Bounding an observable with 2-RDM conditions: 6 electrons in 7 orbitals of the cation C1=C[SiH+]1

The cation C₂H₃Si⁺ (SMILES C1=C[SiH+]1, with its heavy atoms numbered from the left). Bond lengths in Å: C1–C2 1.37; C2–Si, C1–Si 1.84; Si–H6 1.44. We keep 6 electrons in 7 delocalized RHF/cc-pVDZ orbitals, named by their main parts, and freeze the other 22. Filled in the mean field: 1 = σ(Si–H6) + σ(C1–Si), 2 = σ(Si–H6) − σ(C1–Si), 3 = π(C1–C2–Si). Empty: 4 = p(Si), 5 = σ*(C1–Si) − σ*(Si–H6), 6 = π*(C1–C2), 7 = σ*(C1–Si) + σ*(Si–H6).

H = Σ h_pq E_pq + ½ Σ (pq|rs)(E_pq E_rs − δ_qr E_ps), where E_pq = a_p†a_q + b_p†b_q, and a and b annihilate up and down electrons. Our bounds are for this finite model, defined by these rounded integrals, with h_pq = h_qp, (pq|rs) = (qp|rs) = (rs|pq) and all others zero. Repulsion integrals under 12 were replaced by their mean field. All energies are in millihartree.
h11 = −2468, h22 = −2523, h33 = −2196, h44 = −1940, h55 = −2025, h66 = −1859, h77 = −1647, h12 = 126, h15 = 63, h17 = −13, h25 = 107, h27 = 1, h34 = −18, h36 = −144, h46 = 59, h57 = −100
(11|11) = 479, (11|22) = 359, (11|33) = 240, (11|44) = 329, (11|55) = 390, (11|66) = 219, (11|77) = 417, (22|22) = 469, (22|33) = 342, (22|44) = 315, (22|55) = 399, (22|66) = 347, (22|77) = 362, (33|33) = 410, (33|44) = 298, (33|55) = 295, (33|66) = 430, (33|77) = 270, (44|44) = 347, (44|55) = 319, (44|66) = 282, (44|77) = 318, (55|55) = 405, (55|66) = 293, (55|77) = 370, (66|66) = 497, (66|77) = 258, (77|77) = 418
(12|12) = 109, (14|14) = 36, (15|15) = 72, (17|17) = 59, (23|23) = 21, (25|25) = 86, (26|26) = 18, (27|27) = 54, (34|34) = 51, (36|36) = 113, (45|45) = 32, (46|46) = 33, (47|47) = 15, (57|57) = 99
(11|12) = 76, (11|17) = −22, (11|25) = 52, (11|34) = 42, (11|36) = 15, (11|57) = −74, (22|12) = −70, (22|25) = −58, (22|27) = −22, (22|36) = 66, (22|46) = −29, (22|57) = 56, (33|12) = −66, (33|17) = 17, (33|25) = −62, (33|34) = −52, (33|57) = 66, (44|15) = −38, (44|17) = 21, (44|27) = 26, (44|34) = 28, (55|12) = −16, (55|17) = −13, (55|27) = −23, (55|34) = 12, (55|36) = 48, (55|46) = −22, (66|12) = −76, (66|17) = 22, (66|25) = −88, (66|27) = −30, (66|34) = −85, (66|57) = 81, (77|12) = 49, (77|15) = 27, (77|17) = −21, (77|25) = 24, (77|34) = 24, (77|36) = 18, (77|57) = −50
(12|15) = 29, (12|17) = −21, (12|25) = 63, (12|34) = 22, (12|36) = −31, (12|46) = 13, (12|57) = −92, (13|14) = 13, (13|45) = −14, (14|45) = −29, (15|17) = −32, (15|27) = −46, (15|34) = −22, (15|57) = −25, (17|25) = −36, (17|27) = 24, (17|57) = 41, (23|26) = 17, (23|45) = 13, (25|27) = 27, (25|34) = 36, (25|36) = −38, (25|46) = 21, (25|57) = −72, (27|34) = 25, (27|36) = −25, (27|46) = 14, (34|57) = −25, (36|46) = −59, (36|57) = 31, (46|57) = −16

We want two-sided bounds on A = S3·S4, the spin correlation of π(C1–C2–Si) and p(Si), in the lowest singlet. Which conditions matter for it? The variational 2-RDM (two-electron reduced density matrix) lower bound, or bootstrap, is a semidefinite program. Its unknowns are the one- and two-body moments (expectation values), and it minimizes ⟨H⟩ under conditions that the true state meets. The moments that it finds, the minimizer, need not be those of any state. They can be taken real, and averaged over spin rotations and the changes of orbitals' signs that leave H unchanged. We start with the sum rules ⟨N⟩ = 6, ⟨E_pq N⟩ = 6⟨E_pq⟩ and ⟨S²⟩ = 0, and with ⟨O†O⟩ ≥ 0 for every O that removes two electrons (the P condition), adds two (Q) or moves one (G). To bound A, we minimize ⟨A⟩ or ⟨−A⟩ instead, with the ceiling ⟨H⟩ ≤ −9571.61, which is just above the energy of multireference CISD (up to two electrons moved from 2220000, 2200020 or 2020200). We build several such CI states with the help of the exact eigenvector, and pick one with a small error. At each step we try further conditions, going on to larger ones, up to a limit, if none gains much. We shortlist them by their results, and from that list keep the cheapest that narrows the range at least half as much as the best. Tables also give the gain in the energy bound.

For orbital 1, say, α1 = a1†a1, β1 = b1†b1, α1′ = 1 − α1, n1 = E11, m1 = 2 − n1, S1 is its spin, and z1, s1 and d1 project on zero, single and double occupation. A configuration lists the number of electrons in each orbital. We compare with a trial state, here the lowest singlet eigenvector, at −9572.509. Its main configurations, with their weights rounded down, are 2220000 94.1%, 2200020 2.0%, 2020200 0.66%, 2111100 0.55%, 1120101 0.43%, 2110110 0.35%. Numbers are computed in floating point unless they are called proved. Proved bounds are rounded outwards. Unproved energies and gains can be off by 1 in their last digit, as we round them so that they add up. Working uses the printed numbers, an expectation value given without working uses the unrounded moments, and a 0 may be a small number rounded.

The trial state has ⟨A⟩ = −0.0066. Adding λA to H, made Hermitian, would change its energy by λ⟨A⟩ − ½χλ² to second order, with χ = 0.011 per hartree. So actual states with a small extra energy g can shift ⟨A⟩ by about √(2χg). P, Q and G bound the energy by −9580.929, which is g = 9.319 below the ceiling, and that suggests a range of ±0.0143. Diagonalizing H + λA for all λ shows that actual singlet states within that g shift it by −0.0285 and +0.0083 at most.

Step 1. The range is −0.0476 to 0.0107, a width of 0.0583. We always look at the end that is further from the trial state's value. Here that is the lower end, the minimizer of ⟨A⟩. We show a few of the moments, rounded, in units of 10⁻⁴. We mostly pick ones that differ a lot from the trial state's, or that A or a test below depends on.
moment | meaning | trial state | minimizer
d4 | p(Si) doubly occupied | 52 | 130
m3 | holes in π(C1–C2–Si) | 636 | 1232
n4 | electrons in p(Si) | 196 | 832
S3·S4 | spin correlation of π(C1–C2–Si) and p(Si) | −66 | −476
E43 | an electron from π(C1–C2–Si) to p(Si) | −110 | 590
E51E43 | electrons from orbital 1 to orbital 5 and from π(C1–C2–Si) to p(Si) | 784 | 1734
E52E43 | electrons from orbital 2 to orbital 5 and from π(C1–C2–Si) to p(Si) | −1466 | −2667
Against the trial state, the minimizer changes the terms of H that move no electrons by +32.16. Among the others, it saves most on moving two electrons from orbital 2 and π(C1–C2–Si) to p(Si) and orbital 5 (−8.64), then two electrons from orbital 1 and π(C1–C2–Si) to p(Si) and orbital 5 (−4.18), then an electron from π(C1–C2–Si) to p(Si) (−4.02).
With K = n4 + n5 + n6 + n7 electrons excited, ⟨K(K − 1)⟩/⟨K⟩ would be 1 for double excitations alone. It is 1.08 in the trial state and 1.92 in the minimizer, whose excitations come in larger bunches.

In the first two steps we search separately for broken equations ⟨[H, E_pq]⟩ = 0, and may reserve a numbered test for one of them, even if other kinds of test promise more. To find the other numbered tests, we scan thousands of simple inequalities at the minimizer, and pick a few that it breaks, favouring short ones with a large estimated gain. For contrast, we sometimes add one that it meets.

(1) An eigenstate's energy doesn't change to first order when p(Si) is rotated into π(C1–C2–Si), so ⟨[H, E34]⟩ = 0. We write out the commutator's largest terms, with the moments as plain numbers, and add the others last.
⟨[H, E34]⟩ = ⟨−355 E43 − 62 E52E43 + 59 E63² − 80 E43² + 160 S3·S4 + 38 E51E43 − 51 m3 + …⟩ = −355(0.059) − 62(−0.2667) + 59(−0.2657) − 80(−0.136) + 160(−0.0476) + 38(0.1734) − 51(0.1232) + (−5.97) ≈ −22.49, which is impossible.

(2) The spin of π(C1–C2–Si) can couple to p(Si) only while that holds one electron, and S3·S4 is −¾ in a singlet and ¼ in a triplet. So S3·S4 ≥ −¾ s4.
⟨¾ s4 + S3·S4⟩ = ¾(572) + (−476) = −47, which is impossible. The trial state gives 3.3.

(3) W = 8 S3·S4 + 3 S2·S4 vanishes unless p(Si) has an unpaired electron. If only orbital 3 has one too, W ≥ −6, and if only 2 has, W ≥ −9/4. If both have, W is 11/4 in the quartet and −25/4 or ¾ in the doublets. So W ≥ −(25/4) s4.
⟨(25/4) s4 + 8 S3·S4 + 3 S2·S4⟩ = (25/4)(572) + 8(−476) + 3(−35) = −338, which is impossible. The trial state gives 48.

(4) An orbital that is empty or doubly occupied acts as a spin ½ (Anderson's pseudospin), which adding a pair flips. W = ¼[(n1 − 1)(n2 − 1) + (E12² + E21²)] is a product of the pseudospins of orbitals 1 and 2. It is ¼ or −¾ if neither is singly occupied, and otherwise 0. So W ≤ ¼(1 − s2).
⟨¼(1 − s2) − W⟩ = ⟨¼ m1 + ½ z2 − ¼ m1m2 − ½ E21²⟩ = ¼(352) + ½(149) − ¼(437) − ½(84) = 11.25, so it holds. The trial state gives 38.

Erdahl's T1 condition is ⟨O†O + OO†⟩ ≥ 0 for any sum O of products of three annihilators. The three-body terms cancel. T2 is like T1, but for products of a creator followed by two annihilators. Braces limit O to some orbitals. Doublet or quartet limits O to that spin. We can ask that a few orbitals have a positive reduced density matrix, with only the electron numbers and spins that the other orbitals can complete. Its higher moments are new unknowns, shared with any other condition on those orbitals. The Brillouin conditions are ⟨[H, E_pq]⟩ = 0, which holds in any eigenstate.
A condition's cost is its number of Lagrange multipliers: one for an equation or inequality, and r(r + 1)/2 for each spin block with r rows, which makes 3724 for P, Q and G.
To search for good orbitals for a type of condition, we estimate the gains of many choices for the end that we look at, solve with up to three of the most promising, and list the best for that end. Other candidates may just take the orbitals of a numbered test. In all we solve with 15 conditions, and list 10. From a long list like this one we also drop some at random, but never the best of all for that end.
condition | cost | energy gain | least ⟨A⟩ | greatest ⟨A⟩ | width
(2) alone | 1 | 0.143 | −0.0462 | 0.0107 | 0.0569
(1) alone | 1 | 0.000 | −0.0470 | 0.0107 | 0.0577
(3) alone | 1 | 0.164 | −0.0467 | 0.0107 | 0.0574
Brillouin conditions | 21 | 0.000 | −0.0469 | 0.0107 | 0.0576
(4) for every choice of orbitals | 42 | 0.000 | −0.0476 | 0.0107 | 0.0583
(3) for every choice of orbitals | 210 | 0.247 | −0.0464 | 0.0102 | 0.0566
T1 on {2,3,4,6} | 220 | 0.846 | −0.0407 | 0.0080 | 0.0487
T1 on {1,2,4,5} | 220 | 0.368 | −0.0442 | 0.0098 | 0.0540
quartet T2 on {1,2,5,7} | 300 | 1.540 | −0.0409 | 0.0098 | 0.0507
density matrices of {1,3,4}, {2,3,4} and {3,4,6} | 315 | 1.496 | −0.0383 | 0.0051 | 0.0434
The Brillouin conditions close 0% of the energy gap, and 1% of the range. We keep T1 on {2,3,4,6}.

Step 2. We look at the lower end, the minimizer of ⟨A⟩.
moment | meaning | trial state | minimizer
n4 | electrons in p(Si) | 196 | 747
z1 | orbital 1 empty | 68 | 142
m1n5 | holes in orbital 1 times electrons in orbital 5 | 221 | 545
S3·S4 | spin correlation of π(C1–C2–Si) and p(Si) | −66 | −407
E52E43 | electrons from orbital 2 to orbital 5 and from π(C1–C2–Si) to p(Si) | −1466 | −2635
⟨K(K − 1)⟩/⟨K⟩ is 1.84, against 1.08 in the trial state.

(5) W = S1·S5 − S1·S4 vanishes unless orbital 1 has an unpaired electron. If only orbital 5 has one too, W ≥ −¾, and if only 4 has, W ≥ −¼. If both have, W is 0 in the quartet and ±½√3 in the doublets. So, rounding down, W ≥ −⅞ s1.
⟨⅞ s1 + S1·S5 − S1·S4⟩ = ⅞(42) + (−45) − 30 ≈ −38, which is impossible. The trial state gives 39.

(6) X = α5 + β5 + α7 − β1′ − α2′ takes integer values, so X(X − 1) ≥ 0.
⟨½X(X − 1)⟩ = ⟨β1′ + α2′ + β1′α2′ − β1′α5 − β1′β5 − β1′α7 − α2′α5 − α2′β5 − α2′α7 + α5β5 + α5α7 + β5α7⟩ = 164 + 251 + 96 − 121 − 151 − 63 − 227 − 126 − 72 + 133 + 23 + 51 = −42, which is impossible. The trial state gives 36.

T2′ extends T2 by letting each of its two squares add its own single annihilators, on any of the same orbitals, to O. Three sets in braces give the orbitals for each of O's three factors.
We solve with 16 conditions, and list 8.
condition | cost | energy gain | least ⟨A⟩ | greatest ⟨A⟩ | width
(6) alone | 1 | 0.039 | −0.0398 | 0.0080 | 0.0478
Brillouin conditions | 21 | 0.000 | −0.0400 | 0.0079 | 0.0479
(5) for every choice of orbitals | 210 | 0.099 | −0.0403 | 0.0077 | 0.0480
quartet T1 on {1,2,3,4,5,7} | 210 | 1.095 | −0.0375 | 0.0067 | 0.0442
T2′ on {1,2,4} | 606 | 0.538 | −0.0393 | 0.0071 | 0.0464
T1 on {1,2,4,5,7} | 875 | 2.139 | −0.0321 | 0.0057 | 0.0378
T2′ on {1,2,5,7}†{1,5}{1,2,5} | 898 | 0.947 | −0.0368 | 0.0067 | 0.0435
density matrix of {1,2,5,7} | 902 | 2.964 | −0.0286 | 0.0047 | 0.0333
We keep T1 on {1,2,4,5,7}.

Step 3. We look at the lower end, the minimizer of ⟨A⟩.
moment | meaning | trial state | minimizer
n4 | electrons in p(Si) | 196 | 615
m2n5 | holes in orbital 2 times electrons in orbital 5 | 443 | 638
m2n6 | holes in orbital 2 times electrons in π*(C1–C2) | 73 | 342
S3·S4 | spin correlation of π(C1–C2–Si) and p(Si) | −66 | −321
E52E43 | electrons from orbital 2 to orbital 5 and from π(C1–C2–Si) to p(Si) | −1466 | −2407
⟨K(K − 1)⟩/⟨K⟩ is 1.74, against 1.08 in the trial state.

(7) This tests the amplitude for moving two electrons from orbitals 2 and 5 to orbitals 1 and 7 with the T1 operators u = a2a5a6, v = a1a6a7 and w = a2a4a5, writing (u,v) for ⟨u†v + vu†⟩.
(u,u) = ⟨α2α5α6 + α2′α5′α6′⟩ = ⟨α2′ − α2′α5 − α2′α6 + α5α6⟩ = 258 − 204 − 87 + 47 = 14
(v,v) = ⟨α1α6α7 + α1′α6′α7′⟩ = ⟨α1′ − α1′α6 − α1′α7 + α6α7⟩ = 146 − 34 − 46 + 28 = 94
(w,w) = ⟨α2α4α5 + α2′α4′α5′⟩ = ⟨α2′ − α2′α4 − α2′α5 + α4α5⟩ = 258 − 101 − 204 + 94 = 47
(u,v) = ⟨−a1†a7†a5a2⟩ = −45
(u,w) = ⟨a6†a4α2′ − a6†a4α5⟩ = −29 − 11 = −40
(v,w) = 0
For O = 2u + v + w, (O,O) = 4(14) + 94 + 47 + 4(−45) + 4(−40) + 2(0) = −143, which is impossible. The trial state gives 92.

(8) X = β3′ + α4 + α6 − α3′ − β6 takes integer values, so X(X − 1) ≥ 0.
⟨½X(X − 1)⟩ = ⟨α3′ + β6 − α3′β3′ − α3′α4 + β3′α4 − α3′α6 + β3′α6 + α3′β6 − β3′β6 + α4α6 − α4β6 − α6β6⟩ = 504 + 248 − 278 − 298 + 84 − 241 + 212 + 212 − 241 + 40 − 30 − 218 = −6, which is impossible. The trial state gives 0.3.

We solve with 24 conditions, and list 10.
condition | cost | energy gain | least ⟨A⟩ | greatest ⟨A⟩ | width
(7) alone | 1 | 0.033 | −0.0318 | 0.0057 | 0.0375
(8) alone | 1 | 0.006 | −0.0320 | 0.0057 | 0.0377
Brillouin conditions | 21 | 0.006 | −0.0317 | 0.0057 | 0.0374
(8) for every choice of orbitals | 105 | 0.013 | −0.0320 | 0.0056 | 0.0376
T1 on {1,3,4,5} | 220 | 0.005 | −0.0320 | 0.0055 | 0.0375
quartet T2 on {1,2,3,4,6}†{2,4,5,6}{3,4,5,6} | 1275 | 0.791 | −0.0288 | 0.0032 | 0.0320
T1 on {1,2,3,4,5,7} | 2695 | 0.983 | −0.0273 | 0.0043 | 0.0316
quartet T2 on {1,3,4,5,6}†{1,3,4,5,6}{2,3,4,5,6} | 2850 | 1.150 | −0.0273 | 0.0023 | 0.0296
all of T1 | 6958 | 2.812 | −0.0224 | 0.0016 | 0.0240
T2 on {3,4,6}†{3,4,5,6}{1,2,3,5,6,7} | 8388 | 1.306 | −0.0274 | 0.0020 | 0.0294
We keep quartet T2 on {1,3,4,5,6}†{1,3,4,5,6}{2,3,4,5,6}.

Step 4. We look at the lower end, the minimizer of ⟨A⟩.
moment | meaning | trial state | minimizer
n4 | electrons in p(Si) | 196 | 542
m3n4 | holes in π(C1–C2–Si) times electrons in p(Si) | 252 | 657
S3·S4 | spin correlation of π(C1–C2–Si) and p(Si) | −66 | −273
E51E43 | electrons from orbital 1 to orbital 5 and from π(C1–C2–Si) to p(Si) | 784 | 1435
E52E43 | electrons from orbital 2 to orbital 5 and from π(C1–C2–Si) to p(Si) | −1466 | −2353
⟨K(K − 1)⟩/⟨K⟩ is 1.55, against 1.08 in the trial state.

(9) X = α1′ + α3′ − α4 takes integer values, so X(X − 1) ≥ 0.
⟨½X(X − 1)⟩ = ⟨α4 + α1′α3′ − α1′α4 − α3′α4⟩ = 271 + 45 − 67 − 255 = −6, which is impossible. The trial state gives 3.2.

A triangle inequality says that the probabilities of an occupation pattern on three spin orbitals and of its opposite have a nonnegative sum. The stability condition is ⟨[O†, [H, O]]⟩ ≥ 0 for every combination O of the E_pq, which keeps N and S and so can't lower the energy.
We solve with 14 conditions, and list 9.
condition | cost | energy gain | least ⟨A⟩ | greatest ⟨A⟩ | width
(9) alone | 1 | 0.000 | −0.0273 | 0.0023 | 0.0296
Brillouin conditions | 21 | 0.005 | −0.0269 | 0.0021 | 0.0290
density matrix of {1,3,4} | 105 | 0.032 | −0.0273 | 0.0022 | 0.0295
quartet T2 on {1,2,3,4,6,7}†{1,5,7}{2,5,7} | 666 | 0.378 | −0.0258 | 0.0020 | 0.0278
T2 on {3,4,6}†{5,7}{1,2,7} | 681 | 0.188 | −0.0265 | 0.0021 | 0.0286
all triangle inequalities | 728 | 0.000 | −0.0273 | 0.0023 | 0.0296
T1 on {2,3,5,6,7} | 875 | 0.156 | −0.0269 | 0.0022 | 0.0291
stability condition | 1225 | 0.000 | −0.0273 | 0.0023 | 0.0296
density matrices of {1,2,5,7} and {2,3,4,6} | 1804 | 1.555 | −0.0214 | 0.0007 | 0.0221
We keep the density matrices of {1,2,5,7} and {2,3,4,6}.

Step 5. We look at the lower end, the minimizer of ⟨A⟩.
moment | meaning | trial state | minimizer
m3 | holes in π(C1–C2–Si) | 636 | 861
n4 | electrons in p(Si) | 196 | 439
S3·S4 | spin correlation of π(C1–C2–Si) and p(Si) | −66 | −214
E51E43 | electrons from orbital 1 to orbital 5 and from π(C1–C2–Si) to p(Si) | 784 | 1245
E52E43 | electrons from orbital 2 to orbital 5 and from π(C1–C2–Si) to p(Si) | −1466 | −2284
⟨K(K − 1)⟩/⟨K⟩ is 1.39, against 1.08 in the trial state.

We solve with 18 conditions, and list 10.
condition | cost | energy gain | least ⟨A⟩ | greatest ⟨A⟩ | width
Brillouin conditions | 21 | 0.002 | −0.0209 | 0.0005 | 0.0214
all triangle inequalities | 728 | 0.000 | −0.0214 | 0.0007 | 0.0221
density matrix of {1,3,4,6} | 902 | 0.146 | −0.0212 | 0.0003 | 0.0215
stability condition | 1225 | 0.000 | −0.0214 | 0.0007 | 0.0221
T2 on {3,4,6}†{1,2,5,7}{1,2,5,7} | 1347 | 0.177 | −0.0208 | 0.0004 | 0.0212
T2′ on {3,4,6}†{1,2,5,7}{1,2,5,7} | 2124 | 0.178 | −0.0208 | 0.0004 | 0.0212
T1 on {1,2,3,4,5,7} | 2695 | 0.337 | −0.0201 | 0.0004 | 0.0205
T2′ on {1,3,4,6} | 2928 | 0.002 | −0.0214 | 0.0007 | 0.0221
quartet T2 on {3,4,5,6}†{1,3,4,5,6,7}{2,3,4,5,6,7} | 3570 | 0.357 | −0.0208 | −0.0001 | 0.0207
all of T1 | 6958 | 0.846 | −0.0191 | −0.0002 | 0.0189
We keep T1 on {1,2,3,4,5,7}.

In one more step we solve with 15 conditions, but the one that we would keep narrows the range by only 4%. We stop without it.

For comparison, we add whole conditions to P, Q and G in place of ours.
condition | cost | energy gap | width | width with the Brillouin conditions too
all of T1 | 6958 | 2.623 | 0.0240 | 0.0234
all of T2′ | 74781 | 0.311 | 0.0114 | 0.0109

For the conditions that we kept, the Lagrange multipliers write A and −A as constants plus terms with nonnegative expectation values (sum-of-squares certificates, too long to print). Rounding them and the trial state, checking in exact arithmetic and rounding the result outwards proves −0.0201 ≤ ⟨A⟩ ≤ 0.0004.